Weighted clusters for the transverse-field Ising antiferromagnet on the body-centred tetragonal lattice, J = (1, 0.8), h = 2.5

Spins 1/2 with Pauli matrices X, Y, Z sit on the infinite body-centred tetragonal lattice (square layers, each over the squares' centres of the last). Its 3D cell has one site (A), and A(0,0,1) is A shifted by (0,0,1) cells. Each cell's six bonds form two symmetry classes:
class 1, J₁ = 1: A–A(0,0,1), A–A(1,−1,0) (in a layer, making sheets)
class 2, J₂ = 0.8: A–A(1,0,0), A–A(0,1,0), A–A(1,0,1), A–A(0,1,1) (between layers, making a connected net)
H = Σ J ZᵢZⱼ − h Σ Xᵢ counts each bond once, with h = 2.5. Bound the ground-state energy per site, e.

Bounds are rounded outwards (lower ones down, upper ones up). Unless stated otherwise, gaps and percentages come from the printed numbers.

Let z₁, z₂ be the means of ⟨ZZ⟩ over each class and x that of ⟨X⟩ over the sites. Then e = 2z₁ + 3.2 z₂ − 2.5 x. A site's X term anticommutes with its half of its bonds, of norm 5.2. Their squares add, so e ≥ −√(2.5² + 5.2²) ≥ −5.7698.

Any state bounds e from above. These repeat a unit along the given cell vectors, perhaps with commuting or disjoint gates on top, so that interval arithmetic can evaluate them on the infinite lattice.
optimized unit | repeated by | e ≤
two unentangled spins | (1,0,0) (1,−1,1) (0,1,1) | −2.7812
two spins with 12 commuting gates exp(−iθSᶻSᶻ), one a bond, in local axes | (1,0,0) (1,−1,1) (0,1,1) | −2.8336
one 14-site cluster | (2,1,1) (2,−3,−1) (1,0,2) | −2.8053
one 14-site cluster joined by three 4-site and one 2-site gate | (2,1,1) (2,−3,−1) (1,0,2) | −2.8196

For Anderson's cluster bound, spread one cell's total couplings, 2 for z₁, 3.2 for z₂ and −2.5 for x, over the matching terms in a cluster, to make an operator W. Averaged over its symmetry copies, ⟨W⟩ = e in the ground state, so e ≥ λ for its lowest eigenvalue λ. The weights can be tuned, and other terms added with weights that cancel over equivalent places, since neither changes that average. These are six of 50 clusters tried with tuned weights, each the best trade-off of bound and simplicity in its size range, except V, picked as a weaker contrast:
I, a class-2 bond with three of its 18 neighbours: A, A(1,0,0), A(0,0,−1), A(0,1,0), A(1,−1,0)
II, a triangle with four of its 22 neighbours: A, A(1,0,0), A(0,1,0), A(0,0,−1), A(0,0,1), A(1,0,1), A(0,1,1)
III, a tetrahedron with five of its 24 neighbours: A, A(1,0,0), A(0,1,0), A(0,0,−1), A(1,1,0), A(1,0,−1), A(0,1,−1), A(1,−1,−1), A(−1,1,−1)
IV, a triangle with eight of its 22 neighbours: A, A(1,0,0), A(0,1,0), A(0,0,−1), A(1,1,1), A(1,1,0), A(1,0,1), A(0,1,1), A(0,0,1), A(1,−1,0), A(−1,1,0)
V, A with eight of its twelve neighbours and two further sites: A, A(1,0,0), A(−1,0,0), A(0,1,0), A(0,−1,0), A(1,0,1), A(−1,0,−1), A(0,1,1), A(0,−1,−1), A(1,1,1), A(−1,−1,−1)
VI, a class-1 square with ten of its 26 neighbours: A, A(0,0,1), A(1,−1,1), A(1,−1,0), A(0,−1,0), A(1,0,1), A(1,0,0), A(−1,0,0), A(0,1,1), A(0,−1,1), A(0,−1,−1), A(1,−2,0), A(1,0,2), A(2,−1,1)

The table has certified lower bounds on e, with the number of free weights in brackets. The gap is from a row's best bound to the best trial state's energy, relative to that energy's magnitude, 2.8336.
cluster | sites | bonds by class | equal weights | tuned weights | added pair terms | added three-site terms | gap | seconds
I | 5 | 3+5 | −3.4543 | −3.2306 (10) | −3.1346 (22) | −3.1206 (63) | 10% | 0.2
II | 7 | 6+8 | −3.2181 | −3.1446 (5) | −3.1165 (11) | −3.1089 (37) | 9.7% | 0.5
III | 9 | 7+14 | −3.2051 | −3.0791 (15) | −3.0285 (47) | not run | 6.9% | 2
IV | 11 | 9+18 | −3.1688 | −3.0358 (21) | −2.9952 (82) | not run | 5.7% | 27
V | 11 | 8+16 | −3.3391 | −3.2995 (3) | −3.2666 (8) | −3.2633 (32) | 15% | 4
VI | 14 | 12+24 | −3.1431 | −3.0170 (4) | −2.9823 (14) | not run | 5.2% | 24
On VI, tuned weights close 41% of the gap from −3.1431 and added pair terms 11%. The 9 sites of III beat the 11 of V by 0.2348.

Number the sites of VI from 1 to 14. Each row's terms share its weight evenly.
for | terms | equal weight | mean in a ground state of that W | tuned weight
z₁ | 1–2, 1–4, 2–3, 3–4 | 2/3 | −0.284 | 0.9
z₁ | 5–8, 5–10, 5–11, 5–12, 6–7, 6–9, 6–13, 6–14 | 4/3 | −0.426 | 1.1
z₂ | 1–5, 1–6, 2–5, 2–6, 3–5, 3–6, 4–5, 4–6 | 16/15 | 0.009 | 1.7
z₂ | 1–7, 1–8, 1–9, 1–11, 2–8, 2–9, 2–10, 2–13, 3–10, 3–12, 3–13, 3–14, 4–7, 4–11, 4–12, 4–14 | 32/15 | −0.171 | 1.5
x | 1, 2, 3, 4 | −5/7 | 0.812 | −1.1
x | 5, 6 | −5/14 | 0.702 | −1
x | 7, 8, 9, 10, 11, 12, 13, 14 | −10/7 | 0.840 | −0.4
Equal weights let z₂ be −0.171 on 1–7 but 0.009 on the equivalent 1–5. Tuning gives these two terms the weights 0.094 and 0.21, and both means become −0.079 in a mixture of the tuned W's lowest states. With these rounded weights, interval Cholesky factorization proves W ≥ −3.0176, so e ≥ −3.0176. The table's −3.0170 comes from a separate certificate, with the weights tuned to seven decimals.

That optimum still tells apart operators that the lattice makes equivalent. Added terms equalize the sets (a), (b) and (c) in turn, each the best of up to four tried, using three of the ten further free weights.
set | added terms | mean just before its turn | weight
(a) | Y₁Y₂, Y₁Y₄, Y₂Y₃, Y₃Y₄ | 0.247 | 0.497
(a) | Y₅Y₁₀, Y₅Y₁₂, Y₆Y₁₃, Y₆Y₁₄, Y₆Y₇, Y₅Y₈, Y₆Y₉, Y₅Y₁₁ | 0.156 | −0.497
(b) | Z₅Z₆ | 0.132 | −0.007
(b) | Z₈Z₉, Z₁₀Z₁₃, Z₇Z₁₁, Z₁₂Z₁₄ | 0.314 | 0.007
(c) | Y₁Y₆, Y₂Y₆, Y₃Y₆, Y₄Y₆, Y₁Y₅, Y₂Y₅, Y₃Y₅, Y₄Y₅ | 0.120 | 0.246
(c) | Y₁Y₇, Y₁Y₉, Y₂Y₉, Y₂Y₁₃, Y₃Y₁₃, Y₃Y₁₄, Y₄Y₇, Y₄Y₁₄, Y₁Y₈, Y₂Y₈, Y₂Y₁₀, Y₃Y₁₀, Y₁Y₁₁, Y₄Y₁₁, Y₃Y₁₂, Y₄Y₁₂ | 0.102 | −0.246
The seven earlier weights are now 1.212, 0.788, 1.869, 1.331, −1.489, −0.899, −0.112. With this rounding, W ≥ −2.9865, so e ≥ −2.9865, a gain of 0.0311. With unrounded weights, the three steps bring 83%, 10% and 7% of the gain. The table's −2.9823 comes from a separate certificate, with all 14 free weights tuned to seven decimals.

The best lower bound is the table's entry for VI with added pair terms, whose certificate isn't printed. So −2.9823 ≤ e ≤ −2.8336, which is 0.0524 to 0.2011 below the unentangled state's −2.7812. Diagonalizing 15 sites with periods (2,1,2) (2,−1,−1) (1,−2,1) gives an uncertified −2.7398, which the upper bound rules out for the infinite lattice.
uncertified mean | optimum of cluster VI | best trial state | difference × coefficient in e
z₁ | −0.3520 | −0.4951 | −0.2862
z₂ | −0.0746 | −0.0197 | 0.1757
x | 0.8157 | 0.7122 | 0.2588
The last column adds up to 0.1483, which differs from cluster VI's gap of 0.1487 owing to rounding.

Retuning cluster IV, without added terms, at other values of h gives these bounds, beside its uncertified means:
h | e ≥ | z₁ | z₂ | x
1 | −2.1330 | −0.92 | −0.01 | 0.29
1.5 | −2.3306 | −0.73 | −0.03 | 0.52
2 | −2.6453 | −0.48 | −0.07 | 0.72
3 | −3.4623 | −0.25 | −0.11 | 0.88
3.5 | −3.9080 | −0.20 | −0.11 | 0.91
4.5 | −4.8315 | −0.15 | −0.10 | 0.94
Used as a trial state at another h, the original ground state has energy e + (−x)(h − 2.5), which can't be below that row's bound. Since e ≤ −2.8336, h = 1.5 gives x ≥ (−2.3306 + 2.8336)/1 ≥ 0.503.